Raising a lower bound one operator at a time: 8 electrons in 6 orbitals of the triplet [CH]N(O)C=C

The triplet C₃H₅NO (SMILES [CH]N(O)C=C, with its heavy atoms numbered from the left). Bond lengths in Å: C1–N 1.32; N–O 1.45. We keep 8 electrons in 6 delocalized ROHF/6-31G orbitals of the triplet, named by their main parts, and freeze the other 30. Filled in the mean field: 1 = σ(N–O), 2 = p(O) + π(C1–N), 3 = p(O) − π(C1–N). Half filled: 4 = sp(C1), 5 = sp′(C1). Empty: 6 = σ*(N–O).

Let a_p and b_p remove an up and a down electron from orbital p, and E_pq = a_p†a_q + b_p†b_q. Then H = Σ h_pq E_pq + ½ Σ (pq|rs) (E_pq E_rs − δ_qr E_ps) is defined by these rounded integrals, with h_pq = h_qp and (pq|rs) = (qp|rs) = (rs|pq). Any others are set to zero. That can drop small repulsion integrals, apart from their mean field, which we add to h. With that and the rounding, this H is only a model of the active space. Energies are in millihartree.
h11 = −4195, h22 = −3516, h33 = −3316, h44 = −2563, h55 = −2586, h66 = −3393, h14 = −77, h15 = 63, h16 = −39, h23 = −82, h24 = −54, h25 = −68, h34 = 78, h35 = 85, h45 = 20, h46 = 169, h56 = −150
(11|11) = 708, (11|22) = 536, (11|33) = 508, (11|44) = 285, (11|55) = 299, (11|66) = 675, (22|22) = 508, (22|33) = 494, (22|44) = 278, (22|55) = 291, (22|66) = 536, (33|33) = 489, (33|44) = 297, (33|55) = 306, (33|66) = 521, (44|44) = 557, (44|55) = 466, (44|66) = 303, (55|55) = 532, (55|66) = 313, (66|66) = 694
(12|12) = 40, (13|13) = 19, (16|16) = 199, (23|23) = 191, (25|25) = 17, (26|26) = 24, (34|34) = 24, (35|35) = 27, (36|36) = 26, (45|45) = 35, (46|46) = 18, (56|56) = 16
(11|14) = 42, (11|15) = −33, (11|23) = 50, (11|24) = 24, (11|25) = 30, (11|34) = −42, (11|35) = −45, (11|46) = −48, (11|56) = 44, (22|14) = 27, (22|15) = −20, (22|16) = −19, (22|23) = 56, (22|24) = 18, (22|25) = 23, (22|34) = −37, (22|35) = −39, (22|46) = −34, (22|56) = 31, (33|14) = 22, (33|15) = −15, (33|23) = 39, (33|24) = 16, (33|25) = 20, (33|34) = −32, (33|35) = −35, (33|46) = −29, (33|56) = 28, (44|14) = −36, (44|15) = 19, (44|16) = 39, (44|23) = −67, (44|24) = −28, (44|25) = −22, (44|34) = 53, (44|35) = 40, (44|46) = 44, (44|56) = −30, (55|14) = −25, (55|15) = 18, (55|16) = 38, (55|23) = −63, (55|24) = −16, (55|25) = −33, (55|34) = 34, (55|35) = 55, (55|46) = 28, (55|56) = −39, (66|14) = 34, (66|15) = −26, (66|16) = 22, (66|23) = 25, (66|24) = 27, (66|25) = 33, (66|34) = −45, (66|35) = −48, (66|46) = −45, (66|56) = 41
(12|36) = −28, (13|26) = −20, (14|16) = −27, (14|23) = 29, (15|16) = 28, (15|23) = −29, (16|23) = −150, (16|24) = 25, (16|25) = 24, (16|46) = 22, (16|56) = −19, (23|24) = −23, (23|25) = −21, (23|46) = −27, (23|56) = 22, (24|34) = −15, (25|34) = −15, (25|35) = −19, (34|35) = 20

E₀ is the lowest energy of this finite-basis H for N↑ = 5 up and N↓ = 3 down electrons. Write u_p = a_p†a_p and d_p = b_p†b_p for the occupations. ⟨H⟩ is linear in the moments, the expectation values of normal-ordered products, which make up the reduced density matrices (RDMs). As H is real, we can take the state to be real, so that a product and its adjoint have the same moment. Minimizing ⟨H⟩ over all values of the moments that meet a chosen set of necessary conditions is a semidefinite program, and gives a lower bound (the variational 2-RDM method, or bootstrap).

The N-representability conditions that we impose are:
- Sum rules: ⟨(N↑ − 5)X⟩ = ⟨(N↓ − 3)X⟩ = 0, where X is 1, a_p†a_q or b_p†b_q.
- Box bounds: a product of occupations has a moment between 0 and 1, and any other moment is within ±0.5.
- ⟨A†A⟩ ≥ 0 for each single operator A that is a product of one or two creators or annihilators.
- The square O†O has ⟨O†O⟩ ≥ 0 for every real combination O of the operators in a chosen basis, so that their moment matrix ⟨A†B⟩ is positive semidefinite. It has a block for each way of changing N↑ and N↓: a†a (with b†b and 1), a†b, b†a, aa, ba, bb, a†a†, a†b†, b†b†, a, b, a† and b†. Complete blocks give the P (pair), Q (hole pair) and G (particle–hole) conditions.

This H is small enough to diagonalize, so we do that first. To make a trial state, we take the main kets of the exact lowest state, and optimize and round their amplitudes. This trial state, which we don't normalize, gives an upper bound. In its kets, pq creates the singlet pair a_p†b_q† + a_q†b_p†, pp creates a_p†b_p†, and a lone p creates a_p†.
ψ = 200|11 22 33 4 5⟩ − 23|22 33 66 4 5⟩ − 5|11 22 66 4 5⟩ − 4|11 22 44 3 5⟩ + 4|22 33 44 5 6⟩ + 4|22 33 55 4 6⟩ + 4|22 33 66 1 5⟩ + 3|11 22 55 3 4⟩ − 3|11 44 55 2 3⟩ + 3|16 33 44 2 5⟩ − 3|16 33 55 2 4⟩ + 3|22 33 66 1 4⟩ − 2|11 33 66 4 5⟩
Its energy is U ≈ −15998.831, and its correlation energy, counted from its first ket, is 28. The orbitals hold 1.97, 2.00, 2.00, 1.00, 1.00 and 0.03 electrons. By the gap we mean U minus the lower bound, and by a gain or loss a rise or fall of the lower bound. We also solve with complete blocks beforehand, and use that bound and E₀ to judge our progress and decide when to stop.

We start with the operators that act only within orbitals {1, 3, 5, 6} or {2, 4}:
Complete blocks: a, b, a†, b†
Block a†a: all but a1†a2, a1†a4, a2†a1, a2†a3, a2†a5, a2†a6, a3†a2, a3†a4, a4†a1, a4†a3, a4†a5, a4†a6, a5†a2, a5†a4, a6†a2, a6†a4, b1†b2, b1†b4, b2†b1, b2†b3, b2†b5, b2†b6, b3†b2, b3†b4, b4†b1, b4†b3, b4†b5, b4†b6, b5†b2, b5†b4, b6†b2 and b6†b4
Block a†b: all but a1†b2, a1†b4, a2†b1, a2†b3, a2†b5, a2†b6, a3†b2, a3†b4, a4†b1, a4†b3, a4†b5, a4†b6, a5†b2, a5†b4, a6†b2 and a6†b4
Block b†a: all but b1†a2, b1†a4, b2†a1, b2†a3, b2†a5, b2†a6, b3†a2, b3†a4, b4†a1, b4†a3, b4†a5, b4†a6, b5†a2, b5†a4, b6†a2 and b6†a4
Block aa: a3a1, a5a1, a6a1, a4a2, a5a3, a6a3, a6a5
Block ba: all but b2a1, b4a1, b1a2, b3a2, b5a2, b6a2, b2a3, b4a3, b1a4, b3a4, b5a4, b6a4, b2a5, b4a5, b2a6 and b4a6
Block bb: b3b1, b5b1, b6b1, b4b2, b5b3, b6b3, b6b5
Block a†a†: a1†a3†, a1†a5†, a1†a6†, a2†a4†, a3†a5†, a3†a6†, a5†a6†
Block a†b†: all but a1†b2†, a1†b4†, a2†b1†, a2†b3†, a2†b5†, a2†b6†, a3†b2†, a3†b4†, a4†b1†, a4†b3†, a4†b5†, a4†b6†, a5†b2†, a5†b4†, a6†b2† and a6†b4†
Block b†b†: b1†b3†, b1†b5†, b1†b6†, b2†b4†, b3†b5†, b3†b6†, b5†b6†
The bound is then −21199.

At each step we look for single operators or small groups that would rule out the current minimizer, and shortlist them, mainly by cheap estimates that use ψ. We try each candidate by solving again, and keep the one that raises the bound most per operator. Those that we show or work through are picked afterwards: the winner, and a sample that favours large gains and violations. Choices are made before rounding, and ties or very near ties are broken arbitrarily. Gains, losses and computed bounds follow from the rounded gaps, so a very small gain or loss shows as zero. Moments, matrix entries, weights and other diagnostics are each rounded from unrounded values, so they can disagree in the last digits, or show as zero when small. Numbers are computed in floating point unless they are called proved. Proved bounds are rounded outwards, and the windows between them come from the printed numbers, as do percentages. By the minimizer we mean the optimal moments, taken near their analytic centre if they aren't unique.

In tables, O combines the new operators, and perhaps some already in the basis, so that its square has a negative average at the minimizer.

Steps 1 to 11, showing only what we keep:
step | gap | add | O | ⟨O†O⟩ | in ψ | gain
1 | 5200 | a2†a3 | a2†a3 − 0.6 u5 + 0.6 d2 + 0.6 b5†b6 | −1.8 | 0.01 | 1154
2 | 4046 | b2†b3 | b2†b3 − 0.6 a1†a6 − 0.6 b1†b5 − 0.6 b1†b6 | −1.8 | 0.01 | 1204
3 | 2842 | b3†b4 | b3†b4 + 0.6 b3†b5 + 0.5 a3†a5 − 0.5 d6 | −1.7 | <0.01 | 417
4 | 2425 | a4†a3 | a4†a3 + 0.6 u5 − 0.6 d1 − 0.6 d6 | −1.7 | <0.01 | 365
5 | 2060 | b2†b5 | b2†b5 + 0.6 a1†a6 + 0.6 b1†b6 + 0.6 d6 | −1.7 | 0.02 | 338
6 | 1722 | a5†a2 | a5†a2 + 0.6 a1†a6 + 0.6 b1†b6 + 0.6 d6 | −1.7 | 0.02 | 315
7 | 1407 | b4†b6 | b4†b6 − 0.7 u1 + 0.7 u4 | −1.4 | 0.02 | 280
8 | 1127 | a4†a6 | a4†a6 + 0.7 b1†b6 − 0.7 d6 | −1.3 | 0.01 | 271
9 | 856 | b1†b4 | b1†b4 + 0.7 u1 − 0.7 u5 | −1.4 | 0.01 | 255
10 | 601 | a1†a4 | a1†a4 − 0.7 b1†b6 + 0.7 d6 | −1.4 | 0.03 | 250
11 | 351 | b3†b2 | a1†a6 − b3†b2 | −0.78 | 0.014 | 62

The dual solution is a certificate: it writes ⟨H⟩ as the bound plus nonnegative terms, such as weighted squares. A term's slack is its value in ψ, so the slacks add up to the gap and show where the bound, or ψ, falls short. In a tight certificate, an operator's square can therefore have a large weight only if the operator nearly annihilates ψ. A certificate's split into squares isn't unique, so squares that we quote in different places can come from different splits.

Step 12. The gap is 289.4. We try 28 candidates, and show 12.
Slack in each block or other part of the certificate, leaving out any that rounds to zero: box bounds 208, a†a 78, ba 1, a†b† 2.
Terms with most slack, taking at most one from each block: the square of a2†a3 + 0.36 b2†b3 − 0.3 b6†b1 + 0.55 + … with weight 496 has 63; 56(0.5 − ⟨a1†b6†b3a2⟩) has 28.
(a) The minimizer has ⟨a3†b1†b2a6⟩ = 0.5 (0.00 in ψ; coefficient −56 in ⟨H⟩, counting every term with this moment), ⟨u6⟩ = 0.20, ⟨d1⟩ = 0.99, ⟨u3u6⟩ = 0.19 and ⟨d1d2⟩ = 0.96. For O = a3†a6 − b2†b1,
⟨O†O⟩ = [⟨u6⟩ − ⟨u3u6⟩] + [⟨d1⟩ − ⟨d1d2⟩] − 2⟨a3†b1†b2a6⟩ = 0.01 + 0.03 − 1.00 = −0.96, against less than 0.01 in ψ.
Adding b2†b1 would constrain ⟨a3†b2†b1a6⟩, ⟨a3†b1†b2a6⟩ and ⟨b1†b6†b3b2⟩, whose box-bound terms have slack 28 + 28 + 8 = 64. It gains 53.6.
(b) The minimizer has ⟨b1†b6†b3b2⟩ = 0.5 (0.00 in ψ; coefficient −16 in ⟨H⟩), ⟨d2⟩ = 0.97, ⟨d6⟩ = 0.01 and ⟨d3d6⟩ = 0.01. For O = b1†b2 − b3†b6,
⟨O†O⟩ = [⟨d2⟩ − ⟨d1d2⟩] + [⟨d6⟩ − ⟨d3d6⟩] − 2⟨b1†b6†b3b2⟩ = 0.01 + 0.00 − 1.00 = −0.99, against 0.02 in ψ.
Adding b1†b2 would constrain ⟨a3†b2†b1a6⟩, ⟨a3†b1†b2a6⟩ and ⟨b1†b6†b3b2⟩, whose box-bound terms have slack 28 + 28 + 8 = 64. It gains 59.3.
(c) The minimizer has ⟨a1†a6†a3a2⟩ = 0.5 (0.00 in ψ; coefficient −16 in ⟨H⟩), ⟨a2†b3†b1a6⟩ = 0.5 (0.00 in ψ; coefficient −40 in ⟨H⟩), ⟨u3⟩ = 0.99, ⟨d3⟩ = 0.94, ⟨u1u3⟩ = 0.98, ⟨u2u6⟩ = 0.09, ⟨d1d3⟩ = 0.93 and ⟨a1†b3†b1a3⟩ = 0.00. For O = a2†a6 + 0.8 a1†a3 − 0.8 b1†b3,
⟨O†O⟩ = [⟨u6⟩ − ⟨u2u6⟩] + 0.64[⟨u3⟩ − ⟨u1u3⟩] + 0.64[⟨d3⟩ − ⟨d1d3⟩] − 1.6⟨a1†a6†a3a2⟩ − 1.6⟨a2†b3†b1a6⟩ − 1.28⟨a1†b3†b1a3⟩ = 0.11 + 0.01 + 0.01 − 0.80 − 0.80 + 0.00 = −1.47, against 0.02 in ψ.
Adding a2†a6 would constrain ⟨a2†b3†b1a6⟩, ⟨a2†b1†b3a6⟩ and ⟨a1†a6†a3a2⟩, whose box-bound terms have slack 20 + 20 + 8 = 48. It gains 56.7.
Gains from other candidates: a1†a2 → 59.3; a6†a2 → 45.9; b2†b6 → 48.0; b6†b2 → 42.1; a2†b6 → 56.0; a3†b2 → 46.9; b2†a3 → 40.8; b3†a2 → 30.0; a2†b3† → 49.4.
We keep b1†b2, which moves an electron from p(O) + π(C1–N) to σ(N–O). Since b1†b2 puts an electron into the nearly full σ(N–O), it nearly annihilates ψ, and its square averages to only 0.014 there. The new certificate has b1†b2 in the square of b1†b2 − 0.14 b1†b3 − 0.13 a3†a6 − 0.13 a6†a3 + …, with weight 208, and its cross terms with b1†b2 supply all of the coefficient −56 of ⟨a3†b2†b1a6⟩ in ⟨H⟩.

Step 13. The gap is 230.1. We try 30 candidates, and show 7.
(a) The minimizer has ⟨a1†b6†b3a2⟩ = 0.5 (0.00 in ψ; coefficient −56 in ⟨H⟩), ⟨u2⟩ = 0.89, ⟨d6⟩ = 0.01, ⟨u1u2⟩ = 0.88 and ⟨d3d6⟩ = 0.01. For O = a1†a2 − b3†b6,
⟨O†O⟩ = [⟨u2⟩ − ⟨u1u2⟩] + [⟨d6⟩ − ⟨d3d6⟩] − 2⟨a1†b6†b3a2⟩ = 0.01 + 0.00 − 1.00 = −0.99, against 0.01 in ψ.
Adding a1†a2 would constrain ⟨a1†b6†b3a2⟩, ⟨a1†b3†b6a2⟩ and ⟨a1†a6†a3a2⟩, whose box-bound terms have slack 28 + 28 + 8 = 64. It gains 59.4.
(b) The minimizer has ⟨u1⟩ = 0.99, ⟨u1d3⟩ = 0.94 and ⟨u2d6⟩ = 0.01. For O = b3†a1 + 0.5 b6†a2,
⟨O†O⟩ = [⟨u1⟩ − ⟨u1d3⟩] + 0.25[⟨u2⟩ − ⟨u2d6⟩] − ⟨a1†b6†b3a2⟩ = 0.05 + 0.22 − 0.50 = −0.23, against 0.25 in ψ.
Adding b6†a2 would constrain ⟨a1†b6†b3a2⟩, whose box-bound term has slack 28. It gains 26.1.
Gains from other candidates: a2†a6 → 56.9; a3†a2 → 51.5; b3†a2 → 30.3; a2†b1† → 48.2; a2†b3† → 49.4.
We keep a1†a2, which moves an electron from p(O) + π(C1–N) to σ(N–O). Since a1†a2 puts an electron into the nearly full σ(N–O), it nearly annihilates ψ, and its square averages to only 0.014 there. The new certificate has a1†a2 in the square of a1†a2 + 0.13 b1†b2 − 0.11 b3†b6 − 0.11 b6†b3 + …, with weight 254, and its cross terms with a1†a2 supply all of the coefficient −56 of ⟨a1†b6†b3a2⟩ in ⟨H⟩.

Step 14. The gap is 170.7. We try 29 candidates, and show 10.
(a) The minimizer has ⟨a2†b1†b3a6⟩ = 0.5 (0.00 in ψ; coefficient −40 in ⟨H⟩), ⟨u2d1⟩ = 0.88 and ⟨u6d3⟩ = 0.14. For O = b3a6 − 0.5 b1a2,
⟨O†O⟩ = ⟨u6d3⟩ + 0.25⟨u2d1⟩ − ⟨a2†b1†b3a6⟩ = 0.140 + 0.220 − 0.500 = −0.140, against 0.26 in ψ.
Adding b1a2 would constrain ⟨a2†b1†b3a6⟩, whose box-bound term has slack 20. It gains 17.5.
(b) The minimizer has ⟨a2†b1†b6a3⟩ = 0.24 (0.00 in ψ; coefficient −300 in ⟨H⟩), ⟨u2⟩ = 0.90, ⟨d6⟩ = 0.02, ⟨u2u3⟩ = 0.89 and ⟨d1d6⟩ = 0.00. For O = a3†a2 − b1†b6,
⟨O†O⟩ = [⟨u2⟩ − ⟨u2u3⟩] + [⟨d6⟩ − ⟨d1d6⟩] − 2⟨a2†b1†b6a3⟩ = 0.01 + 0.02 − 0.48 = −0.45, against 0.015 in ψ.
Adding a3†a2 gains 49.4.
(c) The minimizer has ⟨a1†b2†b6a3⟩ = 0.5 (0.00 in ψ; coefficient −40 in ⟨H⟩), ⟨u1⟩ = 0.99, ⟨u1u3⟩ = 0.98 and ⟨d2d6⟩ = 0.02. For O = a3†a1 − b2†b6,
⟨O†O⟩ = [⟨u1⟩ − ⟨u1u3⟩] + [⟨d6⟩ − ⟨d2d6⟩] − 2⟨a1†b2†b6a3⟩ = 0.01 + 0.00 − 1.00 = −0.99, against less than 0.01 in ψ.
Adding b2†b6 would constrain ⟨a1†b6†b2a3⟩ and ⟨a1†b2†b6a3⟩, whose box-bound terms have slack 20 + 20 = 40. It gains 40.4.
Gains from other candidates: a2†a6 → 49.2; a1†b2 → 20.0; b2†a1 → 12.2; b3†a2 → 19.0; b2a1 → 15.0; a1†b2† → 20.4; a2†b1† → 47.0.
We keep a3†a2, which moves an electron from p(O) + π(C1–N) to p(O) − π(C1–N).

Step 15. The gap is 121.3. We try 25 candidates, and show 11.
(a) The minimizer has ⟨a1†b6†b2a3⟩ = 0.5 (0.00 in ψ; coefficient −40 in ⟨H⟩), ⟨d2⟩ = 0.97, ⟨d6⟩ = 0.03, ⟨u1d2⟩ = 0.94 and ⟨u3d6⟩ = 0.03. For O = a1†b2 + a3†b6,
⟨O†O⟩ = [⟨d2⟩ − ⟨u1d2⟩] + [⟨d6⟩ − ⟨u3d6⟩] − 2⟨a1†b6†b2a3⟩ = 0.03 + 0.00 − 1.00 = −0.97, against 0.01 in ψ.
Adding a1†b2 would constrain ⟨a1†b6†b2a3⟩, whose box-bound term has slack 20. It gains 20.2.
(b) The minimizer has ⟨a1†b2†b6a3⟩ = 0.5 (0.00 in ψ; coefficient −40 in ⟨H⟩), ⟨u1⟩ = 0.98, ⟨u1u3⟩ = 0.97 and ⟨d2d6⟩ = 0.03. For O = a3†a1 − b2†b6,
⟨O†O⟩ = [⟨u1⟩ − ⟨u1u3⟩] + [⟨d6⟩ − ⟨d2d6⟩] − 2⟨a1†b2†b6a3⟩ = 0.01 + 0.00 − 1.00 = −0.99, against less than 0.01 in ψ.
Adding b2†b6 would constrain ⟨a1†b6†b2a3⟩ and ⟨a1†b2†b6a3⟩, whose box-bound terms have slack 20 + 20 = 40. It gains 41.1.
(c) The minimizer has ⟨a2†b3†b1a6⟩ = 0.5 (0.00 in ψ; coefficient −40 in ⟨H⟩), ⟨u6⟩ = 0.12, ⟨d3⟩ = 0.92, ⟨u2u6⟩ = 0.11 and ⟨d1d3⟩ = 0.91. For O = a2†a6 − b1†b3,
⟨O†O⟩ = [⟨u6⟩ − ⟨u2u6⟩] + [⟨d3⟩ − ⟨d1d3⟩] − 2⟨a2†b3†b1a6⟩ = 0.01 + 0.01 − 1.00 = −0.98, against 0.01 in ψ.
Adding a2†a6 would constrain ⟨a2†b3†b1a6⟩ and ⟨a2†b1†b3a6⟩, whose box-bound terms have slack 20 + 20 = 40. It gains 39.7.
Gains from other candidates: a2†a1 → 7.4; a3†a4 → 7.1; b6†b2 → 34.3; b1†a2 → 18.5; b2†a1 → 12.3; b3a2 → 7.9; a2†b6† → 6.8; a3†b2† → 20.9.
We keep b2†b6, which moves an electron from σ*(N–O) to p(O) + π(C1–N).

Step 16. The gap is 80.2. We try 24 candidates, and show 10.
Slack by part: box bounds 40, a†a 39, a†b† 1.
(a) The minimizer has ⟨a3†b5†b3a4⟩ = −0.12 (0.00 in ψ; coefficient 40 in ⟨H⟩), ⟨d3⟩ = 0.93, ⟨d5⟩ = 0.06, ⟨u3d3⟩ = 0.93 and ⟨u4d5⟩ = 0.05. For O = a3†b3 − a4†b5,
⟨O†O⟩ = [⟨d3⟩ − ⟨u3d3⟩] + [⟨d5⟩ − ⟨u4d5⟩] + 2⟨a3†b5†b3a4⟩ = 0.00 + 0.01 − 0.24 = −0.23, against 0 in ψ.
Adding a4†b5 gains 2.7.
(b) The minimizer has ⟨a2†b3†b1a6⟩ = 0.5 (0.00 in ψ; coefficient −40 in ⟨H⟩), ⟨u6⟩ = 0.12, ⟨u2u6⟩ = 0.11 and ⟨d1d3⟩ = 0.92. For O = a2†a6 − b1†b3,
⟨O†O⟩ = [⟨u6⟩ − ⟨u2u6⟩] + [⟨d3⟩ − ⟨d1d3⟩] − 2⟨a2†b3†b1a6⟩ = 0.01 + 0.01 − 1.00 = −0.98, against 0.01 in ψ.
Adding a2†a6 would constrain ⟨a2†b3†b1a6⟩ and ⟨a2†b1†b3a6⟩, whose box-bound terms have slack 20 + 20 = 40. It gains 39.8.
Gains from other candidates: a2†b1 → 19.4; a2†b3 → 25.0; a3†b2 → 5.5; b3†a2 → 18.4; b3a2 → 7.8; a2†b1† → 20.2; a2†b3† → 21.1; a3†b4† → 2.8.
We keep a2†a6, which moves an electron from σ*(N–O) to p(O) + π(C1–N).

Step 17. The gap is 40.4. We try 28 candidates, and show 13.
Slack by part: a†a 38.6, a†b 0.2, ba 0.3, bb 0.1, a†b† 1.1, b†b† 0.1.
(a) The minimizer has ⟨a1†b3†b6a2⟩ = 0.14 (0.00 in ψ; coefficient −56 in ⟨H⟩), ⟨u1⟩ = 0.98, ⟨d6⟩ = 0.03, ⟨u1u2⟩ = 0.97 and ⟨d3d6⟩ = 0.02. For O = a2†a1 − b3†b6,
⟨O†O⟩ = [⟨u1⟩ − ⟨u1u2⟩] + [⟨d6⟩ − ⟨d3d6⟩] − 2⟨a1†b3†b6a2⟩ = 0.01 + 0.01 − 0.28 = −0.26, against 0.001 in ψ.
Adding a2†a1 gains 7.5.
(b) The minimizer has ⟨a3†b4†b2a4⟩ = 0.15 (0.00 in ψ; coefficient −30 in ⟨H⟩), ⟨u3⟩ = 1.00, ⟨u4⟩ = 0.95, ⟨d2⟩ = 0.97, ⟨d4⟩ = 0.05, ⟨u3d4⟩ = 0.05 and ⟨u4d2⟩ = 0.94. For O = a3†b4† − a4†b2†,
⟨O†O⟩ = [1 − ⟨u3⟩ − ⟨d4⟩ + ⟨u3d4⟩] + [1 − ⟨u4⟩ − ⟨d2⟩ + ⟨u4d2⟩] − 2⟨a3†b4†b2a4⟩ = 0.00 + 0.02 − 0.30 = −0.28, against 0.001 in ψ.
Adding a3†b4† gains 3.2.
(c) The minimizer has ⟨d3⟩ = 0.92, ⟨u1d6⟩ = 0.01 and ⟨u2d3⟩ = 0.92. For O = a1†b6 + a2†b3,
⟨O†O⟩ = [⟨d6⟩ − ⟨u1d6⟩] + [⟨d3⟩ − ⟨u2d3⟩] − 2⟨a1†b3†b6a2⟩ = 0.02 + 0.00 − 0.28 = −0.26, against 0.013 in ψ.
Adding a2†b3 gains 8.2.
Gains from other candidates: a3†a4 → 7.2; b5†b2 → 2.3; a5†b4 → 1.0; b2†a3 → 5.5; b5a4 and b4a5 → 0.1; a2†a6† → 0.8; a2†b5† → 2.8; a2†b6† → 7.9; a4†b3† → 2.8; a6†b2† → 6.6.
We keep a2†b3, which moves an electron from p(O) − π(C1–N) to p(O) + π(C1–N) and flips its spin. The new certificate has a2†b3 in the square of a2†b3 + 0.65 a1†b6 − 0.6 a3†b3 − 0.58 a3†b5 + …, with weight 43, and its cross terms with a2†b3 supply all of the coefficient −56 of ⟨a1†b3†b6a2⟩ in ⟨H⟩.

Step 18. The gap is 32.2. We try 27 candidates.
The off-diagonal moments that lower the minimizer's energy most, relative to ψ, are ⟨a3†b1†b2a6⟩ = 0.14 (0.00 in ψ; coefficient −56 in ⟨H⟩), ⟨a3†b5†b3a4⟩ = −0.16 (0.00 in ψ; coefficient 40 in ⟨H⟩) and ⟨u1b3†b4⟩ = 0.09 (0.02 in ψ; coefficient −84 in ⟨H⟩).
As a check, we then solve for each operator not yet in block a†a, with these gains: a2†a1 → 1.9; a2†a5 → 5.3; a3†a4 → 8.3; a4†a1 → 1.6; a4†a5 → 0.4; a5†a4 → 0.2; a6†a2 → 0.3; a6†a4 → 0.9; b2†b1 → 5.5; b4†b1 → 1.1; b4†b3 → 1.5; b4†b5 → 0.6; b5†b2 → 2.0; b5†b4 → 0.6; b6†b2 → 0.4; b6†b4 → 0.3.
And for each not yet in block ba: b2a1 → 0.0; b4a1 → 0.0; b1a2 → 0.0; b3a2 → 0.0; b5a2 → 0.0; b6a2 → 0.0; b2a3 → 0.0; b4a3 → 0.0; b1a4 → 0.2; b3a4 → 0.0; b5a4 → 0.0; b6a4 → 0.1; b2a5 → 0.0; b4a5 → 0.0; b2a6 → 0.0; b4a6 → 0.2.
The best of these is also the best of our candidates. We keep a3†a4, which moves an electron from sp(C1) to p(O) − π(C1–N).

Step 19. The gap is 23.86. We try 26 candidates, and show 6.
Off the diagonal, the energy is lowered most by ⟨a3†b1†b2a6⟩ = 0.14 (0.00 in ψ; coefficient −56 in ⟨H⟩), ⟨u1b3†b4⟩ = 0.10 (0.02 in ψ; coefficient −84 in ⟨H⟩) and ⟨d1b3†b4⟩ = 0.10 (0.02 in ψ; coefficient −84 in ⟨H⟩).
add | O | ⟨O†O⟩ | in ψ | gain
b2†b1 | a3†a6 − 0.9 b2†b1 | −0.24 | 0.001 | 6.18
b4†b3 | b2†b5 − 0.6 a1†a6 + 0.4 a5†a2 + 0.1 a6†a1 − 0.1 b4†b3 | −0.0055 | 0.018 | 1.17
a2†b1 | a2†b1 − a5†b6 | −0.16 | <0.001 | 1.47
a2†a6† | a1†a5† − a2†a6† | −0.21 | 0 | 2.10
a2†b3† | a2†b3† − 0.9 a1†b6† | −0.017 | 0.0010 | 0.65
a6†b2† | a3†b1† − a6†b2† | −0.29 | 0.001 | 6.61
We keep a6†b2†, which puts a pair into p(O) + π(C1–N) and σ*(N–O). The new certificate has a6†b2† in the square of a6†b2† − 0.53 a3†b1† − 0.49 a1†b5† − 0.42 a4†b2† + …, with weight 52, and its cross terms with a6†b2† supply all of the coefficient −56 of ⟨a3†b1†b2a6⟩ in ⟨H⟩.

Step 20. The gap is 17.25. We try 28 candidates, and show 9.
Slack by part: a†a 15.6, a†b 0.3, ba 0.2, a†b† 1.0, b†b† 0.2.
(a) The minimizer has ⟨a1†a5†a6a2⟩ = 0.08 (0.00 in ψ; coefficient −48 in ⟨H⟩), ⟨u5⟩ = 0.97, ⟨u6⟩ = 0.07, ⟨u1u6⟩ = 0.05 and ⟨u2u5⟩ = 0.97. For O = a2†a5 + 0.9 a1†a6,
⟨O†O⟩ = [⟨u5⟩ − ⟨u2u5⟩] + 0.81[⟨u6⟩ − ⟨u1u6⟩] − 1.8⟨a1†a5†a6a2⟩ = 0.000 + 0.016 − 0.144 = −0.128, against 0.012 in ψ.
Adding a2†a5 gains 3.92.
(b) The minimizer has ⟨a1†a5†a6a2⟩ = 0.085 (0.00 in ψ; coefficient −48 in ⟨H⟩), ⟨u1⟩ = 0.98, ⟨u2⟩ = 1.00, ⟨u1u5⟩ = 0.95 and ⟨u2u6⟩ = 0.07. For O = a1†a5† − a2†a6†,
⟨O†O⟩ = [1 − ⟨u1⟩ − ⟨u5⟩ + ⟨u1u5⟩] + [1 − ⟨u2⟩ − ⟨u6⟩ + ⟨u2u6⟩] − 2⟨a1†a5†a6a2⟩ = 0.000 + 0.000 − 0.170 = −0.170, against 0 in ψ.
Adding a2†a6† gains 1.32.
Gains from other candidates: a2†a1 → 1.38; a4†a1 → 2.27; a4†b1 → 1.71; a1†a2† → 0.71; a3†b2† → 0.68; a4†b6† → 1.79; b1†b4† → 0.48.
We keep a2†a5, which moves an electron from sp′(C1) to p(O) + π(C1–N).

Step 21. The gap is 13.33. We try 30 candidates, and show 9.
(a) The minimizer has ⟨a1†b1†b6a4⟩ = 0.084 (0.00 in ψ; coefficient −54 in ⟨H⟩), ⟨u1⟩ = 0.98, ⟨d6⟩ = 0.02, ⟨u1u4⟩ = 0.97 and ⟨d1d6⟩ = 0.01. For O = a4†a1 − b1†b6,
⟨O†O⟩ = [⟨u1⟩ − ⟨u1u4⟩] + [⟨d6⟩ − ⟨d1d6⟩] − 2⟨a1†b1†b6a4⟩ = 0.010 + 0.010 − 0.168 = −0.148, against 0.014 in ψ.
Adding a4†a1 gains 1.52.
(b) The minimizer has ⟨u1u6⟩ = 0.031 (0.001 in ψ) and ⟨a1†b2†b5a6⟩ = −0.10 (−0.01 in ψ; coefficient 48 in ⟨H⟩). For A = a1†a6, B = b3†b4, C = b5†b2 and D = b6†b1,
⟨A†A⟩ = ⟨u6⟩ − ⟨u1u6⟩ = 0.0175
⟨A†B⟩ = ⟨a1†b4†b3a6⟩ = −0.001, ⟨B†B⟩ = ⟨d4⟩ − ⟨d3d4⟩ = 0.021
⟨A†C⟩ = ⟨a1†b2†b5a6⟩ = −0.099, ⟨B†C⟩ = −⟨b2†b3†b5b4⟩ = 0.09, ⟨C†C⟩ = ⟨d2⟩ − ⟨d2d5⟩ = 0.97
⟨A†D⟩ = ⟨a1†b1†b6a6⟩ = −0.117, ⟨B†D⟩ = −⟨b1†b3†b6b4⟩ = 0.00, ⟨C†D⟩ = −⟨b1†b5†b6b2⟩ = 0.01, ⟨D†D⟩ = ⟨d1⟩ − ⟨d1d6⟩ = 0.98
So O = A − 0.3B + 0.1C + 0.1D has ⟨O†O⟩ = −0.0089, against 0.0078 in ψ.
Adding b5†b2 gains 3.64.
(c) The minimizer has ⟨u4⟩ = 0.99, ⟨d1⟩ = 0.98, ⟨u1d1⟩ = 0.98 and ⟨u4d6⟩ = 0.02. For O = a1†b1† − a4†b6†,
⟨O†O⟩ = [1 − ⟨u1⟩ − ⟨d1⟩ + ⟨u1d1⟩] + [1 − ⟨u4⟩ − ⟨d6⟩ + ⟨u4d6⟩] − 2⟨a1†b1†b6a4⟩ = 0.020 + 0.010 − 0.168 = −0.138, against 0.014 in ψ.
Adding a4†b6† gains 1.34.
Gains from other candidates: b6†b2 → 0.48; a4†b1 → 1.32; b5b2 and b4b3 → 0.11; a1†a4† → 0.59; a2†b3† → 0.84; b1†b4† → 0.63.
We keep b5†b2, which moves an electron from p(O) + π(C1–N) to sp′(C1).

Step 22. The gap is 9.69. We try 26 candidates, and show 8.
Terms with most slack: the square of a1†a6 + 0.77 b1†b6 − 0.69 a1†a4 + 0.66 a4†a6 + … with weight 168 has 3.2.
Off the diagonal, the energy is lowered most by ⟨a4†a6⟩ = −0.020 (0.000 in ψ; coefficient 338 in ⟨H⟩), ⟨a1†b1†b6a4⟩ = 0.09 (0.00 in ψ; coefficient −54 in ⟨H⟩) and ⟨u1b3†b4⟩ = 0.07 (0.02 in ψ; coefficient −84 in ⟨H⟩).
add | O | ⟨O†O⟩ | in ψ | gain
a4†a1 | a4†a1 − b1†b6 | −0.14 | 0.014 | 1.85
a4†b1 | a1†b6 + a4†b1 | −0.15 | 0.013 | 1.52
b5a4, b6a4, b4a6 | b5a4 + 0.8 b6a6 − 0.7 b6a4 − 0.7 b4a6 + 0.3 b1a1 | −0.039 | 0.043 | 0.29
a1†a4† | a1†a4† − a1†a6† | −0.011 | 0 | 0.46
a2†b1† | a2†b1† − 0.6 a6†b3† + 0.5 a4†b2† | −0.0053 | 0.00030 | 0.30
a4†b6† | a1†b1† − a4†b6† | −0.14 | 0.014 | 1.53
a6†b4† | a1†b1† − 0.5 a6†b3† − 0.1 a6†b4† + 0.1 a6†b6† | −0.010 | 0.0053 | 0.69
b1†b4† | b1†b6† − 0.7 b1†b4† | −0.0060 | 0.0046 | 0.64
We keep a4†a1, which moves an electron from σ(N–O) to sp(C1). The new certificate has a4†a1 in the square of a1†a6 + 0.97 a4†a6 − 0.75 d1 − 0.66 a4†a1 + 0.48 b1†b6 + …, with weight 57, and its cross terms with a4†a1 supply −36 of the coefficient −54 of ⟨a1†b1†b6a4⟩ in ⟨H⟩.

Step 23. The gap is 7.84. We try 29 candidates, and show 7.
add | O | ⟨O†O⟩ | in ψ | gain
a6†a4 | b1†b6 + 0.1 a6†a1 + 0.1 a6†a4 | −0.0065 | 0.0072 | 1.50
b6†b4 | b6†b4 + 0.8 a5†a6 + 0.6 b6†b5 − 0.1 b6†b3 | −0.029 | 0.0060 | 0.51
a2†b6 | a2†b6 + 0.6 a1†b3 | −0.010 | 0.0052 | 0.65
a6†b4 | a5†b6 − a6†b4 | −0.026 | 0.0011 | 0.19
a4†a5† | a1†a5† − a4†a5† | −0.0040 | 0 | 0.14
a2†b3† | a2†b3† − 0.9 a1†b6† | −0.019 | 0.0010 | 0.66
b1†b4† | b1†b6† − 0.6 b1†b4† | −0.0053 | 0.0032 | 0.53
We keep a6†a4, which moves an electron from sp(C1) to σ*(N–O).

Step 24. The gap is 6.34. We try 24 candidates, and show 6.
Slack by part: a†a 5.4, a†b 0.1, ba 0.1, a†b† 0.7.
Off the diagonal, the energy is lowered most by ⟨d1b3†b4⟩ = 0.07 (0.02 in ψ; coefficient −84 in ⟨H⟩), ⟨u1b3†b4⟩ = 0.07 (0.02 in ψ; coefficient −84 in ⟨H⟩) and ⟨u2b3†b4⟩ = 0.07 (0.02 in ψ; coefficient −74 in ⟨H⟩).
add | O | ⟨O†O⟩ | in ψ | gain
b4†b1 | a1†a6 − 0.5 b3†b1 − 0.1 b4†b1 + 0.1 b6†b1 | −0.0076 | 0.0059 | 1.14
b6†b4 | a5†a6 + b6†b4 | −0.031 | 0.0015 | 0.67
a2†b6 | a2†b6 + 0.6 a1†b3 | −0.011 | 0.0052 | 0.67
a6†b4 | a5†b6 − a6†b4 | −0.035 | 0.0011 | 0.16
a2†b3† | a2†b3† − 0.9 a1†b6† | −0.021 | 0.0010 | 0.64
b1†b4† | b1†b6† − 0.6 b1†b4† | −0.0051 | 0.0032 | 0.55
We keep b4†b1, which moves an electron from σ(N–O) to sp(C1).

Step 25. The gap is 5.20. We try 29 candidates, and show 7.
Terms with most slack: the square of b1†b6 + 0.61 b4†b6 + 0.49 u4 − 0.48 + … with weight 216 has 1.5; the square of a2†b2† + 0.52 a3†b3† + 0.39 a1†b1† + 0.1 a6†b6† + … with weight 299 has 0.40.
add | O | ⟨O†O⟩ | in ψ | gain
b5†b4 | b5†b4 + 0.7 b1†b6 + 0.5 b3†b6 + 0.1 a6†a1 − 0.1 b5†b3 | −0.011 | 0.0083 | 0.21
b6†b4 | b6†b4 + 0.9 a1†a6 | −0.089 | 0.013 | 1.43
a6†b4 | a6†b4 − 0.9 a1†b6 | −0.092 | 0.011 | 1.16
b4b3 | b4b3 − 0.9 b6b5 | −0.012 | 0.0010 | 0.09
a2†a5† | a1†a3† + a2†a5† | −0.0024 | 0 | 0.06
a4†a5† | a3†a5† − a4†a5† | −0.0025 | 0 | 0.06
a2†b3† | a2†b3† − 0.9 a1†b6† | −0.017 | 0.0010 | 0.52
We keep b6†b4, which moves an electron from sp(C1) to σ*(N–O). The new certificate has b6†b4 in the square of b6†b4 − 0.85 b1†b4 + 0.75 a1†a6 − 2.28 + …, with weight 25, and its cross terms with b6†b4 supply 38 of the coefficient 44 of ⟨a1†b4†b6a6⟩ in ⟨H⟩.

Step 26. The gap is 3.77. We try 30 candidates, and show 12.
Slack by part: single operators 0.03, a†a 2.97, a†b 0.05, ba 0.08, bb 0.04, a†b† 0.52, b†b† 0.08.
Terms with most slack: the square of a1†a6 + 0.99 b1†b6 − 0.26 b2†b3 − 0.24 a2†a3 + … with weight 360 has 0.7; the square of a2†b2† + 0.49 a3†b3† + 0.31 a1†b1† + 0.09 a6†b6† + … with weight 323 has 0.32.
(a) The minimizer has ⟨a1†b6†b3a2⟩ = 0.008 (0.000 in ψ; coefficient −56 in ⟨H⟩) and ⟨u2d6⟩ = 0.0179 (0.0147 in ψ). For A = a2†b6 and B = a1†b3,
⟨A†A⟩ = ⟨d6⟩ − ⟨u2d6⟩ = 0
⟨A†B⟩ = −⟨a1†b6†b3a2⟩ = −0.0084, ⟨B†B⟩ = ⟨d3⟩ − ⟨u1d3⟩ = 0.015
So O = A + 0.5B has ⟨O†O⟩ = −0.0047, against 0.0037 in ψ.
Adding a2†b6 gains 0.41.
(b) The minimizer has ⟨a1†b2†b4a2⟩ = −0.012 (0.000 in ψ; coefficient 0 in ⟨H⟩), ⟨d4⟩ = 0.011 (0.001 in ψ), ⟨u1d2⟩ = 0.978 (0.985 in ψ), ⟨u1⟩ = 0.983, ⟨u2⟩ = 0.998, ⟨d2⟩ = 0.994 and ⟨u2d4⟩ = 0.010. For O = a1†b2† + a2†b4†,
⟨O†O⟩ = [1 − ⟨u1⟩ − ⟨d2⟩ + ⟨u1d2⟩] + [1 − ⟨u2⟩ − ⟨d4⟩ + ⟨u2d4⟩] + 2⟨a1†b2†b4a2⟩ = 0.001 + 0.001 − 0.024 = −0.022, against 0.0005 in ψ.
Adding a1†b2† gains 0.14.
Gains from other candidates: a2†a1 → 0.09; b4†b3 → 0.23; a4†b5 → 0.14; a6†b4 → 0.09; b3b2 and b5b4 → 0.01; a2†a6† → 0.04; a4†a5† → 0.05; a2†b3† → 0.40; a4†b1† → 0.29; b1†b4† → 0.11.
We keep a2†b6, which moves an electron from σ*(N–O) to p(O) + π(C1–N) and flips its spin. The new certificate has a2†b6 in the square of a2†b6 + 0.6 a3†b1 + 0.28 a3†b6 + 0.22 a1†b3 + …, with weight 121, and its cross terms with a2†b6 supply −53 of the coefficient −56 of ⟨a1†b6†b3a2⟩ in ⟨H⟩.

Steps 27 to 32, showing only what we keep:
step | gap | add | O | ⟨O†O⟩ | in ψ | gain
27 | 3.36 | a4†b1† | a4†b1† + 0.8 a1†b1† + 0.1 a6†b6† | −0.0053 | 0.00065 | 0.26
28 | 3.10 | a3†b2† | a3†b2† − 0.9 a6†b1† | −0.0052 | 0.00036 | 0.25
29 | 2.854 | a6†b2 | a2†b6 − 0.03 a6†b2 | −0.00094 | 0.00039 | 0.228
30 | 2.626 | b4†b3 | b2†b5 + 0.3 a4†a6 − 0.05 b4†b3 + 0.03 b6†b1 + 0.02 a6†a1 | −0.0012 | 0.0013 | 0.203
31 | 2.423 | a1†b2† | a1†b2† + a2†b4† | −0.017 | 0.0005 | 0.162
32 | 2.261 | a6†b4† | a1†b1† − 0.7 a1†b2† + 0.12 a6†b6† − 0.05 a6†b4† | −0.0014 | 0.00050 | 0.150

With 32 operators added, the bound is −16000.942 and the gap is 2.111. We stop here to keep the program small.

Gains from completing one block: a†a → 0.464; a†b → 0.802; b†a → 0.125; aa → 0.000; ba → 0.149; bb → 0.041; a†a† → 0.181; a†b† → 0.759; b†b† → 0.071.
Completing every block, which gives all of P, Q and G, would leave a gap of 0.758. Adding the T1 and T2 conditions as well, ⟨O†O + OO†⟩ ≥ 0 for every cubic O, would leave 0.181.

To see which of the first 18 choices still matter, we take each out of the final basis in turn:
operators | gain when added | loss if removed now
a2†a3 | 1154 | 67.0
b2†b3 | 1204 | 28.2
b3†b4 | 417 | 31.5
a4†a3 | 365 | 2.43
b2†b5 | 338 | 12.33
a5†a2 | 315 | 1.66
b4†b6 | 280 | 1.09
a4†a6 | 271 | 39.2
b1†b4 | 255 | 31.8
a1†a4 | 250 | 0.288
b3†b2 | 62 | 7.14
b1†b2 | 59.3 | 0.021
a1†a2 | 59.4 | 0.010
a3†a2 | 49.4 | 3.41
b2†b6 | 41.1 | 0.183
a2†a6 | 39.8 | 21.88
a2†b3 | 8.2 | 6.86
a3†a4 | 8.3 | 4.62

The sum-of-squares certificate for the conditions that we chose, rounded to rational numbers and verified in exact arithmetic, proves E₀ ≥ −16000.943. These are some of its main squares:
weight | operator | slack
601 | a1†a6 + 0.64 b1†b6 − 0.21 b3†b2 − 0.21 b2†b3 + … | 0.27
402 | u4 + 0.76 u5 − 0.55 d6 − 1.36 + … | 0.27
385 | a1†b1† + 0.13 a6†b6† + 0.12 a3†b3† + 0.1 a2†b2† + … | 0.02
253 | b1†b6 − 0.24 a2†a3 + 0.16 u6 − 0.15 d6 + … | 0.11
166 | d1 + 0.78 d6 − 0.59 u1 − 0.52 + … | 0.08
151 | a1†b6 + 0.19 a2†b3 − 0.12 a6†b6 − 0.12 a6†b1 + … | 0.004
To see why u4 and the constant go together, note that u4|11 22 33 4 5⟩ = |11 22 33 4 5⟩. So this ket of ψ is annihilated by u4 − 1. Its square averages to less than 0.001 in ψ, against 1.0 for u4 alone.
Note that a1†b1†|22 33 66 4 5⟩ = a6†b6†|11 22 33 4 5⟩. These kets have amplitudes −23 and 200 in ψ, so they cancel in a1†b1† + 0.12 a6†b6†. Its square averages to 0.00082 in ψ, against 0.014 for a1†b1† alone.
Note that d1|11 22 33 4 5⟩ = u1|11 22 33 4 5⟩. So this ket of ψ is annihilated by d1 − u1. Its square averages to 0.001 in ψ, against 1.0 for d1 alone.

With the trial state, we have proved −16000.943 ≤ E₀ ≤ −15998.831, a window of 2.112, or 7.5% of ψ's correlation energy. Our earlier diagonalization gave E₀ ≈ −15999.012, so the lower bound is off by 1.931 and the upper by 0.181.